A copper complex with 6 nuclei, in a field

An electron spin 1/2 has H = 500 Sᶻ + Σ A S·I (model values, MHz) with 1 × ¹H (I = 1/2, A = −3), 4 × ¹⁴N (I = 1, A = −10) and 1 × ⁶³Cu (I = 3/2, A = −60). Bound the lowest energy E at M = Sᶻ + Σ Iᶻ = −7/2, −1/2 and 9/2.

Bounds are rounded outwards (lower ones down, upper ones up), and the pieces' minima and the coefficients in Hψ/ψ are rounded down. Gains and percentages come from the printed bounds.

A star of bonds has no sign problem, so by Perron–Frobenius each group's total spin K is maximal in the lowest state, K = (1/2, 4, 3/2). Give each a piece A S·K + βSᶻ − μm, with m = Sᶻ + Kᶻ. These sum to H − μM if Σβ = 500 + 2μ, and then E ≥ μM + the sum of their minima. Their lower Breit–Rabi levels are −A/4 − μm − ½√(A²(K+½)² + 2Aβm + β²), or AK/2 ± β/2 − μm in the stretched states m = ±(K+½). With μ = 0, β = (0, 500, 0) gives E ≥ −0.750 − 270.000 − 45.000 = −315.75 at every M.

Barta's bound is E ≥ min Hψ/ψ for any ψ > 0, with the off-diagonal elements made negative. View a group as 2K qubits with n up, and take ψ = Π zⁿ. To the diagonal energy, flip-flops add −Σ|A|z(2K − n)/2 with the electron up, and −Σ|A|n/(2z) with it down.

M = −7/2. The basis state Sᶻ = −1/2, Kᶻ = (1/2, −2, −3/2) gives E ≤ −(500 − 3×1/2 + 10×2 + 60×3/2)/2 = −304.25. With μ = 4.68 the minima are:
  A = −3, β = 37, at m = 0: 0.75 − ½√(3² + 37²) ≥ −17.811
  A = −10, β = 451, at m = −5/2: 2.5 + 11.7 − ½√(45² + 22550 + 451²) ≥ −224.535
  A = −60, β = 21.36, at m = −2 (stretched): −45 − 10.68 + 9.36 ≥ −46.320
So E ≥ −17.811 − 224.535 − 46.320 − 16.38 = −305.046. With z = (24.42, 12.22, 1.181), Hψ/ψ is at least:
  electron up, Σn = 2: −315.97 + 35.13n₁ + 56.1n₂ + 5.43n₃, least at (0, 0, 2): −305.11
  electron down, Σn = 3: −315.75 + 1.438n₁ + 4.59n₂ + 4.597n₃, least at (1, 2, 0): −305.132
So E ≥ −305.132 by Barta. Diagonalizing 12 states certifies [−304.94522, −304.94521], with ⟨Kᶻ⟩ ≈ (0.50, −2.01, −1.49).

M = −1/2. The basis state Sᶻ = −1/2, Kᶻ = (1/2, 1, −3/2) gives E ≤ −(500 − 3×1/2 − 10×1 + 60×3/2)/2 = −289.25. With μ = 5 the minima are:
  A = −3, β = 30, at m = 0: 0.75 − ½√(3² + 30²) ≥ −14.325
  A = −10, β = 457, at m = 1/2: 2.5 − 2.5 − ½√(45² − 4570 + 457²) ≥ −227.104
  A = −60, β = 23, at m = −2 (stretched): −45 − 11.5 + 10 ≥ −46.500
So E ≥ −14.325 − 227.104 − 46.500 − 2.5 = −290.429. With z = (46.26, 14.58, 1.184), Hψ/ψ is at least:
  electron up, Σn = 5: −443.4 + 67.89n₁ + 67.9n₂ + 5.52n₃, least at (1, 1, 3): −291.05
  electron down, Σn = 6: −315.75 + 1.467n₁ + 4.657n₂ + 4.662n₃, least at (1, 5, 0): −290.998
So E ≥ −291.05 by Barta. Diagonalizing 16 states certifies [−290.30486, −290.30485], with ⟨Kᶻ⟩ ≈ (0.50, 0.99, −1.49).

M = 9/2. The basis state Sᶻ = −1/2, Kᶻ = (1/2, 4, 1/2) gives E ≤ −(500 − 3×1/2 − 10×4 − 60×1/2)/2 = −214.25. With μ = 31 the minima are:
  A = −3, β = 32.4, at m = 1 (stretched): −0.75 + 16.2 − 31 ≥ −15.550
  A = −10, β = 129, at m = 7/2: 2.5 − 108.5 − ½√(45² − 9030 + 129²) ≥ −155.082
  A = −60, β = 400.6, at m = 0: 15 − ½√(120² + 400.6²) ≥ −194.094
So E ≥ −15.550 − 155.082 − 194.094 + 139.5 = −225.226. With z = (136.7, 41.72, 7.787), Hψ/ψ is at least:
  electron up, Σn = 10: −2258.93 + 203.55n₁ + 203.6n₂ + 203.61n₃, least at (1, 8, 1): −222.97
  electron down, Σn = 11: −315.75 + 1.489n₁ + 4.88n₂ + 26.147n₃, least at (1, 8, 2): −222.927
So E ≥ −222.97 by Barta. Diagonalizing 8 states certifies [−222.5266, −222.5265], with ⟨Kᶻ⟩ ≈ (0.50, 3.99, 0.49).

Each bound's distance from the upper end of E's enclosure, relative to that end's gain below the basis state. The last two bounds optimize a log ψ that is quadratic in the n's:
M | gain | pieces | Barta | quadratic, lower | quadratic, upper
−7/2 | 0.69521 | 14% | 27% | −304.94572 (0.073%) | −304.94508 (0.019%)
−1/2 | 1.05485 | 12% | 71% | −290.30523 (0.036%) | −290.30466 (0.018%)
9/2 | 8.2765 | 33% | 5.4% | −222.5266 (<0.01%) | −222.5265 (<0.01%)